Be³⁺ in a trap and in an electric field of 4, m = 2: finding a lower bound with a short, complete proof

An electron moves at distance r from a nucleus of charge 4 fixed at the origin. A harmonic trap of frequency 1.5 is centred on the origin. An electric field of 4 is parallel to z. E is the lowest level with angular momentum 2 about the z axis. In atomic units
  H = −∇²/2 + V, with V = −4/r + 4z + 9r²/8.
A large variational calculation gives a computed E, which guides the searches but is not used in the proofs. The task is to prove a lower bound without a basis set, and to find an upper bound.

The configurations are |z| ≤ r. The lowest state is unique and has no nodes beyond those that its symmetry forces, so it is χ times a function of r and z, where χ = (x + iy)². As ∇²χ = 0, ∇²(χf) = χΔf, where Δf = ∇²f + 2∇χ·∇f/χ. Then
  |∇r|² = 1, |∇z|² = 1, ∇r·∇z = z/r, Δr = 6/r, Δz = 0.

The local energy of φ = χ exp(−S) is
  W = Hφ/φ = V + ΔS/2 − |∇S|²/2.
For any state ψ of this form, integration by parts gives ⟨ψ|H − W|ψ⟩ = ∫|∇ψ − ψ∇φ/φ|²/2 ≥ 0, so E ≥ inf W (Barta's inequality). Here S must be finite inside the region. It may have cusps, but no kink across a surface, which would add a delta function to W. To be checked by hand, the proof must be short, so allow at most 20 terms in the numerator of W minus a constant, as one fraction in r and z. Limits are for ε → 0⁺. Proved bounds are rounded outwards.

A beam search adds simple terms to S one at a time, within that limit, with constants sized from the variational calculation. At each step it keeps up to three forms of S, judged by their gap to the computed E and the length of the numerator, and in all it tries about 80. The steps below retrace the start of the winning form, and show in hindsight that all but the last fall short of the final bound. Each new term is compared with others that are picked afterwards, from those that do clearly worse, or from the best few of those that are too long for the search.

Start with S = αr + βz, for which
  W = (3α − 4)/r − α²/2 − β²/2 − αβz/r + 4z + 9r²/8.
A search over simple configurations finds a few that bound inf W from above.
  At r = 1, z = 1 (along +z), W is W₁ = −α²/2 − αβ − β²/2 + 3α + 9/8.
  At r = 2, z = −2 (along −z), W is W₂ = −α²/2 + αβ − β²/2 + 3α/2 − 11/2.
So inf W ≤ W₁/4 + 3W₂/4 = −α²/2 + αβ/2 − β²/2 + 15α/8 − 123/32 = −3/2 − (8α − 4β − 15)²/128 − 3(4β − 5)²/128. Whatever the coefficients, that is at most −1.5.

Some candidates for a term γf, with all the coefficients optimized (computed):
  f | terms in the numerator | best γ | inf W
  z³/r² | 11 | 0.25 | −1.58
  1/(1 + r + z) | 32 | −1.3 | −1.19
  r² − z² | 8 | 0.28 | −0.93
  rz | 8 | no gain (meaning under about 1% of what is left to gain)
The winning form has f = r² − z², for which Δf = 12, so that S = αr + βz + γ(r² − z²).
The winning form has two more terms, z² and ln(2 + r − z), which raise inf W to about −0.365 (computed). But no short proof is found beyond this step, so stop here.
This step's optimum has α ≈ 2.18, β ≈ 1.60 and γ ≈ 0.278. To leave room to round the coefficients, aim for E ≥ −1. The best bound proved along the way is E ≥ −0.4, with S = −r/15 + 43z/15 + 11(r² − z²)/15 + 11z²/15 + 17 ln(2 + r − z)/6, but its proof is not short enough to check by hand.

Round the coefficients to fractions one at a time, optimizing the rest again. Repeat with larger denominators, and keep the shortest proof found. With S = 2r + 4z/3 + (r² − z²)/3,
  ∂S/∂r = 2 + 2r/3
  ∂S/∂z = 4/3 − 2z/3
  ΔS = 12/r + 4
Multiply W + 1 by D = 72r, which is positive, one part at a time:
  D(V + 1) = −288 + 72r + 288rz + 81r³
  DΔS/2 = 432 + 144r
  D|∇S|²/2 = 16r(3 + r)² + 32z(2 − z)(3 + r) + 16r(2 − z)²
    = 208r + 192z + 96r² − 96z² + 16r³ − 16rz²
  N = D(W + 1) = 144 + 8r − 192z − 96r² + 288rz + 96z² + 65r³ + 16rz²
Put z = 2rv − r, with r ≥ 0 and 0 ≤ v ≤ 1. Then
  N = 144 + 200r − 288r² − 384rv + 81r³ + 192r²v − 64r³v + 384r²v² + 64r³v²
    Its terms come closest to cancelling near r = 2, v = 0.13, so try simple squares, including some that are small there, and choose among them by linear programming:
    = 24(1 − 4rv)² + 48r(1 − v)(2 − r)² + 3(2 − r)²(20 + 21r)/2 + 5r³(1 − 7v)²/4 + 2r + r³/4 + 3r³v/2 + 11r³v²/4
In the final forms, every term is a product of squares and of factors that are nonnegative in the allowed ranges, so W ≥ −1 everywhere, and E ≥ −1.

For an upper bound, try ψ = χP exp(−S), with S = αr and P a polynomial. With the parameters optimized (computed), a constant polynomial gives 2.195. Add up to three more terms, one at a time, for as long as each closes at least 5% of the gap to the computed E and leaves the working short.
For the first of them, eight candidates are tried. The best, and a few of those that do clearly worse, would give:
  z: 0.927
  r³: 2.026
  z²: 2.190
  rz: 1.226
  r: 2.054
Keep z.
The other seven are tried for the next term, and are listed in the same way:
  r²: 0.907
  rz²: 0.577
  r: 0.845
  z²: 0.364
  rz: 0.866
Keep z².
The other six are tried for the next term, and are listed in the same way:
  r³: 0.320
  r²z: 0.321
  rz²: 0.277
  r²: 0.345
Keep rz².

Take S = 8r/3 and P = 1 − 3z + 4z² − rz². By the variational principle E ≤ ⟨WP² + |∇P|²/2⟩/⟨P²⟩, where ⟨X⟩ is the mean of X with weight |χ|² exp(−2S). Here
  W = V + ΔS/2 − |∇S|²/2 = 4/r − 32/9 + 4z + 9r²/8
  P² = 1 − 6z + 17z² − 2rz² − 24z³ + 6rz³ + 16z⁴ − 8rz⁴ + r²z⁴
  |∇P|²/2 = 9/2 − 24z + 6rz + 3z³/r + 32z² − 16rz² − 8z⁴/r + 2r²z² + 5z⁴/2
Averaged over directions with weight |χ|², z → 0, z² → r²/7, z³ → 0, z⁴ → r⁴/21 and z⁵ → 0. The radial integral has the weight r⁶, with r from 0 to ∞. Every integrand is then a polynomial times an exponential, and ∫rⁿ exp(−kr) = n!/kⁿ⁺¹.
With the exact means, ⟨P²⟩ ≈ 6.0603 and ⟨WP² + |∇P|²/2⟩ ≈ 1.7996, which proves E ≤ 0.297.

Together, −1 ≤ E ≤ 0.297, a window of 1.297.